The transverse-field Ising model on a gyroelongated square pyramid, at Γ = 1.5

With Pauli matrices on 9 sites, H = C − Γ Σ Xᵢ and C = Σ J ZᵢZⱼ over 20 bonds:
J = −1 on the path 1–2–…–8, 1–4, 1–5, 1–6, 1–9, 2–6, 2–7, 2–9, 3–7, 3–8, 3–9, 4–8, 4–9, 5–8
Bound the lowest energy E₀.

Bounds are rounded outwards (lower ones down, upper ones up), and the values g(b) are rounded down before they are summed. Errors come from the printed bounds.

C is least, −20, in 2 configurations, such as all up. So −20 − 9×1.5 = −33.5 ≤ E₀ ≤ −20. Give each site half of its bonds' energy, of size at most ½Σ|J|. Xᵢ anticommutes with that, so E₀ ≥ −5×√(1.5² + 2²) − 4×√(1.5² + 2.5²) ≥ −24.162.

No off-diagonal element is positive, so E₀ ≥ min Hψ/ψ over configurations, for any ψ > 0 (Barta). Take ψ = r^(C/2) with r = 0.713. If flipping site i raises C by 2bᵢ, then Hψ/ψ = Σ g(bᵢ) with g(b) = −b/2 − 1.5×0.713ᵇ, which is at least −2.777 at b = 5, −2.388 at 4, −2.044 at 3, −1.763 at 2, −1.57 at 1, −1.5 at 0, −1.604 at −1, −1.951 at −2, −2.639 at −3, −3.805 at −4, −5.641 at −5. The worst configuration at each value of C:
C | configurations | down spins of the worst | Hψ/ψ
−20 | 2 | {} | 4g(5) + 5g(4) ≥ −23.048
−12 | 10 | {5} | 2g(5) + 2g(4) + 2g(3) + 2g(2) + g(−4) ≥ −21.749
−10 | 8 | {1} | g(5) + 2g(4) + 2g(3) + 3g(2) + g(−5) ≥ −22.571
−8 | 8 | {5,6} | g(5) + g(4) + 2g(3) + 2g(2) + g(1) + 2g(−2) ≥ −18.251
−6 | 32 | {1,5} | g(5) + g(4) + g(3) + 2g(2) + g(1) + g(0) + g(−2) + g(−3) ≥ −18.395
−4 | 70 | {5,7} | g(4) + 4g(3) + 2g(0) + 2g(−4) ≥ −21.174
−2 | 80 | {2,5} | 2g(3) + 3g(2) + g(1) + g(0) + g(−4) + g(−5) ≥ −21.893
0 | 48 | {1,3} | 4g(2) + 2g(1) + g(0) + 2g(−5) ≥ −22.974
2 | 96 | {3,5,6} | g(2) + 3g(1) + 2g(0) + 2g(−2) + g(−5) ≥ −19.016
4 | 110 | {1…5,7} | 4g(1) + 2g(0) + 3g(−4) ≥ −20.695
6 | 40 | {1,2,3,5,7} | g(1) + g(0) + 3g(−1) + 3g(−2) + g(−4) ≥ −17.54
8 | 8 | {1,3,5,7} | g(0) + 2g(−1) + 4g(−2) + 2g(−3) ≥ −17.79
So Barta's bound is E₀ ≥ −23.048.

The eigenvector certifies −22.32695 ≤ E₀ ≤ −22.32694. It has mean X ≈ 0.35, and weight ≈ 0.76 on the 2 minima of C. Optimized Barta and Rayleigh bounds, with sizes counted after symmetry, and errors from that upper end relative to the 2.32694 that it gains below −20:
  log ψ ∝ C (1 parameter): −23.033 (30%) and −22.050 (12%)
  a weight per bond (4 parameters): −22.809 (21%) and −22.052 (12%)
  + ZᵢZⱼ at distance 2 (8 parameters): −22.560 (10%) and −22.228 (4.3%)
  + any function of each bᵢ (15 parameters): −22.351 (1.0%) and −22.3227 (0.18%)
Minimizing ⟨H⟩ subject only to ⟨O†O⟩ ≥ 0 needs no enumeration. It gives −22.645 (14%; 27 moments) with O spanned by 1 and single Paulis, −22.645 (14%; 66 moments) with bond ZZ too and −22.349 (0.95%; 426 moments, 0.3 s) with all bond strings.

The two simple lower bounds at other fields, each retuned:
Γ | anticommutation ≥ | r | Barta ≥ | E₀ ≤
0.25 | −20.13 | 0.49 | −20.11 | −20.06
1 | −21.96 | 0.65 | −21.36 | −21.02
3 | −33.65 | 0.827 | −31.68 | −29.97
10 | −92.23 | 0.9481 | −91.07 | −90.55